An electron and a repulsive charge in a disc with a magnetic field, a flux line and a Neumann wall: Temple and Lehmann bounds

In effective atomic units, H = ½(−i∇ + A)² + 1/r acts in the 2D continuum region r < 1.5, with ∂ψ/∂r = 0 at r = 1.5. The vector potential A_φ = r + 0.5/r describes a uniform field B = 2 and a line of 0.5 flux quanta at the centre. States go as e^(imφ). The wave function is regular at r = 0. Enclose E, the lowest level with m = 1. Levels are counted within that sector.

Bounds, including intermediate ones, are rounded outwards (lower ones down, upper ones up). Gaps and percentages come from the printed numbers.

If E < ρ ≤ E₂, the second level, then (H − E)(H − ρ) ≥ 0. That gives Temple's E ≥ ⟨H⟩ − variance/(ρ − ⟨H⟩) whenever ⟨H⟩ < ρ. Here ½(m/r + A_φ)² = 1.125/r² + 1.5 + ½r², so the kinetic energy has angular momentum 3/2. Since 1/r + 1.5 + ½r² ≥ 3, and the second level without it is at least 8.078, E₂ ≥ 11.07. Rounding down, take ρ = 11.

Put r = 1.5x and write the radial function as r^(3/2) f(x). On 0 < x < 1,
  Hf = [−16x f″ − 64f′ + (48 + 108x + 81x³)f]/(72x).
The measure is x⁴ dx, and f needs f′(1) = −(3/2)f(1). The first three basis functions are
  f₁ = 5 − 3x,  Hf₁ = 6/x + 11/2 − (9/2)x + (45/8)x² − (27/8)x³
  f₂ = 7x − 5x²,  Hf₂ = −(56/9)/x + 142/9 + (43/6)x − (15/2)x² + (63/8)x³ − (45/8)x⁴
  f₃ = 9x² − 7x³,  Hf₃ = −20 + 34x + (53/6)x² − (21/2)x³ + (81/8)x⁴ − (63/8)x⁵
i, j | ⟨fᵢ, fⱼ⟩ | ⟨fᵢ, Hfⱼ⟩ | ⟨Hfᵢ, Hfⱼ⟩
1, 1 | 9/7 | 6443/1120 | 127423/4928
1, 2 | 191/168 | 34003/6720 | 441195/19712
2, 2 | 37/36 | 195847/41580 | 99957043/4447872
1, 3 | 85/84 | 6921/1540 | 38191213/1921920
2, 3 | 67/72 | 1451171/332640 | 326002301/14826240
3, 3 | 47/55 | 3016259/720720 | 86586157/3706560

Alone, f₁ has ⟨H⟩ = 6443/1440 ≈ 4.47431 and variance 0.09154. Subtracting 0.09154/6.526 ≈ 0.01403 gives E ≥ 4.4602.
The 2×2 secular equation ε² − 16.0320ε + 51.6876 ≈ 0 has roots 4.4708 and 11.562 (rounded up), so E ≤ 4.4708. Lehmann's vector, which maximizes the Temple bound, is near
  f = 2f₁ + f₂ = 10 + x − 5x²,
  Hf = (52/9)/x + 241/9 − (11/6)x + (15/4)x² + (9/8)x³ − (45/8)x⁴,
with ⟨H⟩ ≈ 4.47468 and variance 0.07653. Subtracting 0.07653/6.525 ≈ 0.01173 gives E ≥ 4.4629.
The 3×3 secular equation ε³ − 39.5460ε² + 428.096ε − 1212.48 ≈ 0 has roots 4.4681, 11.519 and 23.560 (rounded up), so E ≤ 4.4681. Lehmann's vector is near
  f = 5f₁ + 6f₂ − 3f₃ = 25 + 27x − 57x² + 21x³,
  Hf = −(22/3)/x + 1093/6 − (163/2)x − (347/8)x² + (495/8)x³ − (513/8)x⁴ + (189/8)x⁵,
with ⟨H⟩ ≈ 4.46807953 and variance 3.262e-4. Subtracting 3.262e-4/6.532 ≈ 0.00004994 gives E ≥ 4.4680295.

More polynomials close the gap, which is given relative to Δ = E₂ − E ≈ 6.94:
functions | Ritz upper | Temple with Ritz's vector | Lehmann lower | gap/Δ | seconds
1 | 4.475 | 4.460 | 4.460 | 0.0022 | 0.001
2 | 4.4708 | 4.4622 | 4.4629 | 0.0011 | 0.002
3 | 4.468069 | 4.468021 | 4.468031 | 5.5e-6 | 0.003
4 | 4.468068 | 4.468030 | 4.468036 | 4.6e-6 | 0.004
6 | 4.468064320 | 4.468064265 | 4.468064277 | 6.2e-9 | 0.008

The lower bound that each floor gives, with three functions (the last is min Hψ/ψ for a polynomial with one node):
floor | ρ | Lehmann
potential's minimum | 11.07 | 4.4680325
local energy | 11.4 | 4.4680360
At ρ = 11, raising the lower bound from 4.468031 to 4.468064277 closes 88% of the 3-function gap.

The sector's lowest level of H + gr² is concave in g, with slope ⟨r²⟩. Local-energy bounds put it above 4.61311 at g = 0.1, above 4.32231 at g = −0.1 and below 4.46807 at g = 0. The two chords give 1.4504 ≤ ⟨r²⟩ ≤ 1.4576.